Ground state of 19 particles with the Yukawa repulsion exp(−2r)/r on an open cylinder

19 identical classical particles lie on the cylinder ρ = 1, 0 ≤ z ≤ 2 (ρ is the distance from the z axis). Each of the 171 pairs adds v = exp(−2r)/r, with r the straight-line distance. Enclose the lowest energy E₀ over all configurations.

Bounds are rounded outwards (lower ones down, upper ones up). Gaps come from the printed bounds, and shares of the gap are rounded so that they add up.

The tangent in r² at r = 2.05 gives v ≥ 0.028699 − 0.0049054r² (rounded outwards). All points lie in a ball of squared radius 2, so Σ_pairs r² ≤ 722, and E₀ ≥ 1.36. A regular 19-gon at ρ = 1 has the distances 0.329, 0.649, 0.952, 1.228, 1.471, 1.674, 1.832, 1.939, 1.993. Unrounded, they give v = 1.57, 0.420, 0.157, 0.0698, 0.0358, 0.0210, 0.0140, 0.0107, 0.00932, so E₀ ≤ 43.9.

The best of 600 numerical descents (point group C1), with its particles grouped by place on the meridian, and with distances and energies from the unrounded positions:
particles | ρ | z | azimuths φ (°) | nearest r | Σv within
6 | 1 | 0 | 30 90 150 210 270 330 | 0.999 | 0.9479
6 | 1 | 0.95 to 0.97 | 0 60 120 180 240 300 | 0.99 to 1.01 | 0.9480
7 | 1 | 2 | 0 51 102 154 206 258 309 | 0.86 to 0.87 | 1.6915
Pairs between rows add 1.5455 (1 with 2), 0.1708 (1 with 3), 1.5181 (2 with 3). The total, verified and rounded up, gives E₀ ≤ 6.822.

Let K(x, x′) = Σ_m K_m(s, s′) cos m(φ − φ′), s being the place on the meridian. If each K_m is a positive semidefinite form in a few functions of s, then Σ_ij K, with i = j included, is a sum of squares. Subtracting it and sharing the one-body terms among the pairs gives E₀ ≥ 171 min [v − 2K(x, x′) + W(x) + W(x′)] with W = −K(x, x)/18. With functions adapted to the trial configuration above, a semidefinite program picks K at sampled positions, and the minimum is then bounded rigorously on small cells that cover all positions. Its dual, the relaxed optimum, is a pair distribution that no configuration need have. The table gives its (uncertified) particle count and mean z in zones cut midway between the rows above. Gaps are relative to 19a|v′(a)| = 7.80, with a = 0.995 the median nearest distance.
functions for m = 0, 1, … | relaxed optimum | lower bound | gap | seconds
4 2 2 | 7.64 at 0.01, 4.03 at 1.01, 7.33 at 1.99 | 3.83 | 38% | 4.2
5 3 3 2 1 | 7.63 at 0.01, 3.92 at 1.01, 7.45 at 1.99 | 5.73 | 14% | 4.7
6 5 5 4 3 2 1 | 6.88 at ≈0, 5.24 at 1, 6.88 at 2 | 6.649 | 2.2% | 5.8
8 7 7 6 6 5 4 4 2 | 6.65 at ≈0, 5.7 at 1, 6.65 at 2 | 6.750 | 0.92% | 7.3
10 9 9 9 9 8 8 7 6 5 4 3 | 6.65 at ≈0, 5.71 at 1, 6.64 at 2 | 6.761 | 0.78% | 13

A harmonic costs nothing on a thin ring where its own sum vanishes. On the trial's largest row, the unrounded angles give Σ_ij cos m(φ − φ′) = 0.002, 8×10⁻⁷, 0, 0, 3×10⁻⁶, 0.06, 48.84, 0.1, 0.0001, 9×10⁻⁸, 1×10⁻⁸ for m = 1 to 11. Of the best kernel's gap of 0.061 (with shares from unrounded values), 61% is the trial's Σ_ij K, led by m = 0 (51%) and m = 6 (9%). Passing from sampled positions to whole cells loses 5%, and the rest is pairs above the minimum.

The number n of particles with 0.5 < z < 1.5 is 6 in the trial and 5.71 in the best kernel's relaxed optimum. Once n is fixed, pairs with two, one or no particles there can have separate minima. For n = 6 a new kernel gives 15 × 0.044242 + 78 × 0.040797 + 78 × 0.037505 ≥ 6.771. One more kernel is made for n = 0 to 5 together and one for n = 7 to 19 together (45 s in all), and each n takes the best bound from any kernel, the earlier ones included:
n | E, at least
0 to 3 | 7.133
4 | 6.982
5 | 6.784
6 | 6.771
7 | 6.972
8 | 7.187
9 to 19 | 7.386
Bounds above 6.822 rule out all but n = 5 and 6 for a ground state. In all, 6.771 ≤ E₀ ≤ 6.822, a gap of 0.65% against the tangent's 70%.